Extended Bose–Hubbard model on the face-centred cubic lattice at fixed chemical potential: moment bootstrap

Each site of the infinite face-centred cubic lattice holds any number of bosons, n = b†b. A site has 12 neighbours.
H = −Σ_⟨ij⟩ (b_i†b_j + h.c.) + (3/2) Σ_⟨ij⟩ n_i n_j + 30 Σ n_i(n_i − 1) − 68 Σ n_i.
Bound e, the lowest energy per site over all particle numbers.

Bounds and proved ranges are rounded outwards (lower ends down, upper ends up). Gaps come from the rounded bounds.

For a first lower bound, dropping (b_i − b_j)†(b_i − b_j) ≥ 0 and n_i n_j ≥ 0 from every bond leaves 30n(n − 1) − 80n on each site. For n = 0, 1, 2, … this convex function starts 0, −80, −100, −60, 40, so e ≥ −100.

Trial states give the upper bounds −62.00 from a mean-field product with ⟨n⟩ = 1.27 and |⟨b⟩| = 0.82; −62.07 from a product of clusters of 4 sites.

The bootstrap works with the moments of a large periodic lattice's ground state, which stays a ground state when averaged over the space group, complex conjugation and the global phase. Let 1 be a neighbour of site 0, and average over the choices. Then
e = −68⟨n⟩ + 30⟨b†²b²⟩ − 12⟨b₀†b₁⟩ + 9⟨n₀n₁⟩.
Minimizing this under constraints that the ground state obeys gives a lower bound. For any operators O, the matrix ⟨O†O′⟩ is positive (positivity), and ⟨[H, O]⟩ = 0 (stationarity). As no O can lower the energy, the matrix G(O, O′) = ½⟨O†[H, O′] + O′†[H, O]⟩ is positive too (stability). For example,
G(b, b) = 68⟨n⟩ − 60⟨b†²b²⟩ + 12⟨b₀†b₁⟩ − 18⟨n₀n₁⟩
G(b†, b†) = −68 + 70⟨n⟩ + 60⟨b†²b²⟩ − 12⟨b₀†b₁⟩ + 18⟨n₀n₁⟩
G(n, n) = 12⟨b₀†b₁⟩
G(b², b²) = 76⟨b†²b²⟩ − 120⟨b†³b³⟩ + 24⟨b₀†²b₀b₁⟩ − 36⟨b₀†²b₁†b₀²b₁⟩
G(b†b², b†b²) = 8⟨b†²b²⟩ − 112⟨b†³b³⟩ − 60⟨b†⁴b⁴⟩ + 24⟨b₀†²b₀b₁⟩ − 18⟨b₀†²b₁†b₀²b₁⟩ + 12⟨b₀†³b₀²b₁⟩ − 18⟨b₀†³b₁†b₀³b₁⟩
G(b†², b†²) = −152 + 488⟨n⟩ + 644⟨b†²b²⟩ + 120⟨b†³b³⟩ − 48⟨b₀†b₁⟩ + 144⟨n₀n₁⟩ − 24⟨b₀†²b₀b₁⟩ + 36⟨b₀†²b₁†b₀²b₁⟩
G(b, b†b²) = 8⟨b†²b²⟩ − 60⟨b†³b³⟩ + 12⟨b₀†²b₀b₁⟩ − 18⟨b₀†²b₁†b₀²b₁⟩

The first rung is positivity for the operators 1, b₀², b₀³, and b, b† and n on site 0 and its 12 neighbours. Later rungs add stationarity and stability, which grow with the moments in use, and these groups of operators with their adjoints (not counting any that the first rung has):
hops (24 operators): b_i†b_j, n_j on bonds at site 0
cubics (122 operators): b_i, n_i b_i, n_i b_j, b_i†b_j² on the hops' bonds
pairs (49 operators): b_i², b_i b_j there
quartics (73 operators): b_i†²b_i², b_i†²b_i b_j, n_i n_j there
integers: ⟨O†(n₀ − m)(n₀ − m − 1)O′⟩ is positive, for m = 0…3 and O of degree 2 or less
Each dual certificate is checked in interval arithmetic. Its residual is controlled by a priori bounds ⟨b†ᵏbᵏ⟩ ≤ 2.4, 3.2, 2.8, 1.4, … for k = 1, 2, …, which follow from G(bᵏ, bᵏ) ≥ 0.

Each row keeps the earlier constraints. Where there was a choice, the first column shows the gap that each candidate would leave, and the best was taken. Gaps to −62.07 are relative to the size of the best trial state's hopping energy, which is 8.22.
gap if added | added | moments | largest matrix | e ≥ | gap | seconds (other candidates excluded)
– | first rung | 11 | 14 | −77.57 | 189% | 0.02
– | stationarity and stability | 38 | 14 | −77.57 | 189% | 0.05
hops 43%, cubics 56%, pairs 189%, quartics 117%, integers 115% | hops | 176 | 38 | −65.64 | 43% | 0.3
cubics 36%, pairs 40%, quartics 14%, integers 38% | quartics | 429 | 111 | −63.23 | 14% | 2
cubics 13%, pairs 14%, integers 13% | cubics | 1442 | 111 | −63.14 | 13% | 58
pairs 13%, integers 12% | integers | 1442 | 111 | −63.05 | 12% | 30
– | pairs | 1444 | 111 | −63.05 | 12% | 45
The last rung has 31 stationarity equations. Its gap is 36% without stability, 20% without hops, 16% without quartics, 13% without cubics, 13% without integers and still 12% without pairs or without stationarity.

Some optimal moments of the first and last rungs follow. They are uncertified, and quantities at an optimum use their unrounded values. Extremizing a moment on the last rung, with the energy held below the best trial state's, proves a range for it. A dash marks a first-rung moment that isn't in e, or a range that wasn't calculated.
moment | first rung | last rung | proved range
⟨n⟩ | 1.41 | 1.29 | 1.13 to 1.39
⟨b†²b²⟩ | 0.58 | 0.63 | 0.31 to 0.86
⟨b₀†b₁⟩ | 1.41 | 0.77 | 0.46 to 0.92
⟨n₀n₁⟩ | 1.989 | 1.624 | –
⟨b†³b³⟩ | – | 0.046 | –
At the last optimum, G(b, b†b²)² ≤ G(b, b) G(b†b², b†b²) reads 2.70² ≤ 29.4 × 3.13. The density is strictly between 1 and 2, which excludes a Mott insulator of integer filling. In all, −63.05 ≤ e ≤ −62.07. Fitted to the last rung's moments, the operator A ≈ b₀ + 2.88n₀b₀ − 0.25 Σ_j b_j + 0.1n₀ Σ_j b_j − 0.19 Σ_j n_j b_j has ⟨A†A⟩ = 0.031 before rounding, against 1.3 for its first term alone, so its square is a nearly tight constraint.

With stationarity, stability, hops, quartics and cubics added, at other chemical potentials:
coefficient of Σ n | e ≥ | trial state's e | ⟨n⟩
−38 | −30.32 | −29.39 | 0.88 to 1.05
−53 | −45.44 | −44.62 | 0.97 to 1.20
−83 | −84.41 | −82.87 | 1.34 to 1.67
−98 | −109.20 | −107.19 | 1.55 to 1.88